Certified correlations of the spin-½ XYZ chain with a field along z

Each site n ∈ ℤ has a spin Sₙ of length ½ (ħ = 1), and

H = Σₙ [SˣₙSˣₙ₊₁ + 0.75 SʸₙSʸₙ₊₁ + 0.8 SᶻₙSᶻₙ₊₁ − 0.5 Sᶻₙ].

Bound the mean of O = SˣₙSˣₙ₊₁, averaged over n, in every ground state, and then other correlations.

Bounds are rounded outwards (lower ones down, upper ones up). Widths come from the printed bounds.

The spectrum of O runs from −0.25 to 0.25. A matrix-product state of bond dimension χ = 48 has energy at most U = −0.3966 per site. A ground state of H is a trial state for H + tΣₙO, so if that operator's energy is at least L(t), then t⟨O⟩ ≥ L(t) − U.

For t = 2, that operator is the sum of the translates of

K = 1.5 Sˣ₁Sˣ₂ + 1.5 Sˣ₂Sˣ₃ + 0.375 Sʸ₁Sʸ₂ + 0.375 Sʸ₂Sʸ₃ + 0.4 Sᶻ₁Sᶻ₂ + 0.4 Sᶻ₂Sᶻ₃ − 0.05 Sᶻ₁ − 0.4 Sᶻ₂ − 0.05 Sᶻ₃.

The sectors of K begin at −0.859 for even parity under Π(−1)^(s − m) and −0.862 for odd. So ⟨O⟩ ≥ (−0.862 + 0.3966)/2 ≥ −0.233.

For t = −1, take

K = 0.095 Sʸ₁Sʸ₂ + 0.56 Sʸ₂Sʸ₃ + 0.095 Sʸ₃Sʸ₄ + 0.314 Sᶻ₁Sᶻ₂ + 0.172 Sᶻ₂Sᶻ₃ + 0.314 Sᶻ₃Sᶻ₄ − 0.088 Sᶻ₁ − 0.162 Sᶻ₂ − 0.162 Sᶻ₃ − 0.088 Sᶻ₄.

The sectors of K begin at −0.281 for even parity and −0.280 for odd. So ⟨O⟩ ≤ (−0.281 + 0.3966)/(−1) ≤ −0.115.

Averaged over translations, any state's density matrix on S₁…S₇ has equal marginals on its first and last six spins. Minimizing the energy over all such matrices, at round values of t picked with hindsight from the optimization below, gives:

t | L(t) | ⟨O⟩
−1 | −0.273 | ≤ −0.123
−0.5 | −0.335 | ≤ −0.123
−0.2 | −0.3783 | ≤ −0.091
0.5 | −0.499 | ≥ −0.205
1 | −0.599 | ≥ −0.203
2 | −0.818 | ≥ −0.211

With t optimized for each side, and shown rounded, the interval closes as follows. Each row rests on separate certificates, which are not printed. At infinite t, H drops out, which leaves a bound on O alone, such as an end of its spectrum. Widths are fractions of the operator's spectral range.

cluster | L(0) | best t (lower, upper) | ⟨O⟩ | width | time
S₁S₂ | −0.638 | ∞, −1.64 | −0.25 to −0.102 | 30% | 0.03 s
S₁S₂S₃ | −0.451 | 2.82, −1.35 | −0.231 to −0.105 | 25% | 0.03 s
S₁…S₄ | −0.429 | 1.7, −1.05 | −0.224 to −0.116 | 22% | 0.04 s
S₁…S₅ | −0.422 | 1.2, −0.96 | −0.213 to −0.117 | 19% | 0.05 s
S₁…S₆ | −0.411 | 0.795, −0.70 | −0.201 to −0.126 | 15% | 0.1 s
S₁…S₇ | −0.411 | 0.80, −0.70 | −0.201 to −0.126 | 15% | 0.7 s

Without any U, S₁…S₇ allows −0.25 to 0.25; with U = −0.284 (χ = 1), −0.249 to −0.035; with U = −0.3889 (χ = 2), −0.210 to −0.117.

The same method bounds other means. The last two columns, from the density matrix that gives L(0) and from the trial state, are uncertified.

operator | spectral range | proved on S₁…S₇ | width | at L(0) | trial state
SˣₙSˣₙ₊₁ | 0.5 | −0.201 to −0.126 | 15% | −0.165 | −0.161
SʸₙSʸₙ₊₁ | 0.5 | −0.179 to −0.103 | 15% | −0.143 | −0.134
SᶻₙSᶻₙ₊₁ | 0.5 | −0.160 to −0.085 | 15% | −0.129 | −0.121
Sᶻₙ | 1 | 0.019 to 0.131 | 11% | 0.071 | 0.075
SˣₙSˣₙ₊₂ | 0.5 | 0.025 to 0.163 | 28% | 0.094 | 0.091
SᶻₙSᶻₙ₊₂ | 0.5 | −0.010 to 0.081 | 18% | 0.036 | 0.036
SʸₙSʸₙ₊₂ | 0.5 | −0.001 to 0.123 | 25% | 0.058 | 0.050
SˣₙSˣₙ₊₃ | 0.5 | −0.160 to −0.010 | 30% | −0.087 | −0.076
SᶻₙSᶻₙ₊₃ | 0.5 | −0.064 to 0.047 | 22% | −0.013 | −0.009

The signs of ⟨SᶻₙSᶻₙ₊₂⟩, ⟨SʸₙSʸₙ₊₂⟩ and ⟨SᶻₙSᶻₙ₊₃⟩ stay open.